Temple and Schur bounds for Cu₄ as a square

All 4 sites are Cu²⁺ (s = 1/2). H = Σ J Sᵢ·Sⱼ over 4 bonds (model values, cm⁻¹):
J = 30 on 1–2, 1–4
J = 26 on 2–3, 3–4
Bound E(S), the lowest energy of total spin S, and find the ground state's spin.

Bounds are rounded outwards (lower ones down, upper ones up), and the terms of Schur's sum are rounded up. Errors and differences come from the printed numbers.

With S(…) summing spins, H is H₀ = 26 S(1,3)·S(2,4) plus V = 4 S₁·S₂ + 4 S₁·S₄. If S(1,3) and S(2,4) have spins a and b, H₀ has Kambe's levels ε = −13 a(a+1) − 13 b(b+1) + 13 S(S+1). Piece by piece,
  4 S₁·S(2,4) ≥ −4×(1/2)×(1 + 1) = −4
So V ≥ −4.

By Weyl, a sector's nth level is at least its nth ε − 4; ρ is this bound for n = 2. Its first Kambe state has ⟨H⟩ = η ≥ E, where each bond of V adds J × projection factors × the dot product of the groups it joins. V's squared elements w to other states follow from 6j symbols, and only nonzero ones are listed. Temple gives E ≥ η − Σw/(ρ − η) if η < ρ. The Schur complement gives E ≥ L if L < ρ and Σ w/(ε − 4 − L) ≤ η − L.

S = 1, 3 multiplets: (a, b) = (1, 1) at ε = −26, (0, 1) at 0, (1, 0) at 0.
  η = −26 + 4×(1/2)×(1/2)×(−1) + 4×(1/2)×(1/2)×(−1) = −28, and ρ = −4.
  To (0, 1) at 0: w = (4 + 4)²×1/8 = 8
  Temple: E ≥ −28 − 8/24 ≥ −28.334.
  Schur: L = −28.329 works, as 8/24.329 ≤ 0.3289 ≤ 0.329.

S = 0, 2 multiplets: (a, b) = (1, 1) at ε = −52, (0, 0) at 0.
  η = −52 + 4×(1/2)×(1/2)×(−2) + 4×(1/2)×(1/2)×(−2) = −56, and ρ = −4.
  Every w vanishes, so E = η.

Diagonalization certifies −28.2829 ≤ E(1) ≤ −28.2828. Errors from that upper end, relative to η − E ≈ −28 + 28.2828 = 0.2828, with Schur and Ritz keeping the lowest Kambe states exactly:
  Weyl: ≥ −30 (607%)
  Temple: ≥ −28.334 (18%)
  1 state: ≥ −28.329 (16%), ≤ −28 (100%)
Second-order perturbation theory, −28 − 8/26 ≈ −28.308, is too low by 8.9% of η − E.

For other spins Weyl gives E(2) ≥ 22 from (1, 1). So S = 0 is lowest, by between −28.2829 + 56 = 27.7171 and −28.2828 + 56 = 27.7172 cm⁻¹.